Bounds on the pair-binding energy of a 12-site piece of the triangular lattice in the attractive Hubbard model

The sites, with one orbital each, lie on a triangular grid:

               1   2
 3   4   5       6   7
   8       9  10
    11  12

The 15 nearest-neighbour bonds are 1–2, 3–4–5, 6–7, 9–10, 11–12, 1–6, 2–6, 2–7, 3–8, 4–8, 5–9, 6–10, 8–11 and 9–12. The Hamiltonian is H = −t Σ hᵢⱼ + U Σ nᵢ↑nᵢ↓, where hᵢⱼ = Σσ (c†ᵢσ cⱼσ + h.c.) hops along a bond. Here t = −1 and U = −3, so energies are in units of |t|.

E(N) is the lowest energy of this finite lattice model with N electrons and any spin. We bound Δ = E(10) + E(8) − 2E(9).

Bounds are rounded outwards (lower ones down, upper ones up). Differences and percentages come from the printed numbers.

The one-electron levels are −2.176, −1.746, −1.437, −1.324, −1, −0.467, 0, 0.312, 1.051, 1.640, 2.426 and 2.721, so nine free electrons leave an open shell, with one in the orbital at −1. Site by site, the frontier orbital is (0, 0.41, 0, −0.41, 0, −0.41, 0, 0.41, 0.41, 0, 0, −0.41) at −1.

energy | N = 8 | N = 9 | N = 10 | second difference
free electrons | −13.366 | −14.366 | −15.366 | 0.000
least interaction energy | −12 | −12 | −15 | −3
best determinant found (upper bounds) | −18.677 | −20.333 | −22.995 | −1.006
Lanczos vector (upper bounds) | −19.588 | −21.271 | −24.005 | −1.051

The Lanczos vectors have spins 0, 1/2 and 0. To prove Δ < 0, a lower bound on E(9) must exceed the mean of its neighbours' upper bounds, −21.7965. For each N we minimize ⟨H⟩ over moments for which ⟨A†B⟩ is a positive semidefinite matrix and ⟨A†(Σnᵢ − N)⟩ = 0, averaging over the symmetry (1↔7), and verify the dual solution in interval arithmetic. For N = 9 every multiplet has a member with total Sᶻ = ½, so that is fixed too. Rung 0 draws A and B from 1, cᵢσ, nᵢ, nᵢ↑nᵢ↓, cᵢ↑cᵢ↓ and the spins Sᵢ, and each later rung adds a family, all together with adjoints, spin-rotated images and i ↔ j.

rung | added | most moments | seconds | E(8) ≥ | E(9) ≥ | E(10) ≥ | Δ ≥ | Δ ≤
0 | – | 758 | 0.6 | −25.367 | −26.367 | −30.367 | −13.192 | 9.141
1 | nᵢ↓cᵢ↑ on the 12 sites | 1092 | 1.1 | −20.468 | −22.406 | −24.799 | −2.725 | 1.219
2 | c†ⱼ↓cᵢ↑cᵢ↓ on the 15 bonds | 2610 | 12 | −20.348 | −22.189 | −24.616 | −2.422 | 0.785

No rung decides the sign of Δ, which the trial states put at −1.051. The last brackets on the three energies are 0.760, 0.918 and 0.611 wide, which makes that on Δ 3.207 wide, or 305% of the trial states' |Δ|.

Rung 2 gives these bounds when it is told less about the sector. With only the mean number fixed, it admits an equal mixture of 8 and 10 electrons, so no list of operators could prove Δ < 0.

rung 2 with | E(8) ≥ | E(9) ≥ | E(10) ≥ | Δ ≥ | Δ ≤
no condition on Sᶻ | −20.348 | −22.545 | −24.616 | −2.422 | 1.497
only ⟨Σnᵢ⟩ = N | −20.348 | −22.545 | −24.617 | −2.423 | 1.497

These are some of the last rung's uncertified moments, with the symmetry-averaged trial states' in brackets.

moment | N = 8 | N = 9 | N = 10
⟨n₁⟩ | 0.436 (0.484) | 0.525 (0.493) | 0.536 (0.496)
⟨n₂⟩ | 0.993 (1.329) | 1.098 (1.367) | 1.276 (1.411)
⟨n₃⟩ | 0.523 (0.377) | 0.683 (0.626) | 0.818 (0.688)
⟨n₄⟩ | 0.877 (0.648) | 0.969 (1.003) | 1.107 (1.280)
⟨n₅⟩ | 0.483 (0.510) | 0.562 (0.579) | 0.580 (0.464)
⟨n₆⟩ | 1.113 (1.263) | 1.117 (1.198) | 1.243 (1.378)
⟨n₈⟩ | 0.874 (0.889) | 0.929 (1.038) | 1.062 (1.171)
Σ⟨nᵢ↑nᵢ↓⟩ | 2.848 (2.709) | 3.127 (2.805) | 3.652 (3.456)

Around other electron numbers, rung 2 gives:

N | E(N) ≥ | E(N) ≤ | Δ ≥ | trial Δ | Δ ≤
5 | −12.954 | −12.109 | – | – | –
6 | −15.696 | −14.998 | −0.722 | 1.167 | 2.563
7 | −17.764 | −16.720 | −2.604 | −1.146 | 0.942
8 | −20.348 | −19.588 | −0.777 | 1.185 | 2.705
9 | −22.189 | −21.271 | −2.422 | −1.051 | 0.785
10 | −24.616 | −24.005 | −0.280 | 1.405 | 2.627
11 | −26.101 | −25.334 | −2.239 | −0.937 | 0.597
12 | −28.291 | −27.600 | −0.322 | 1.409 | 2.791
13 | −29.421 | −28.457 | – | – | –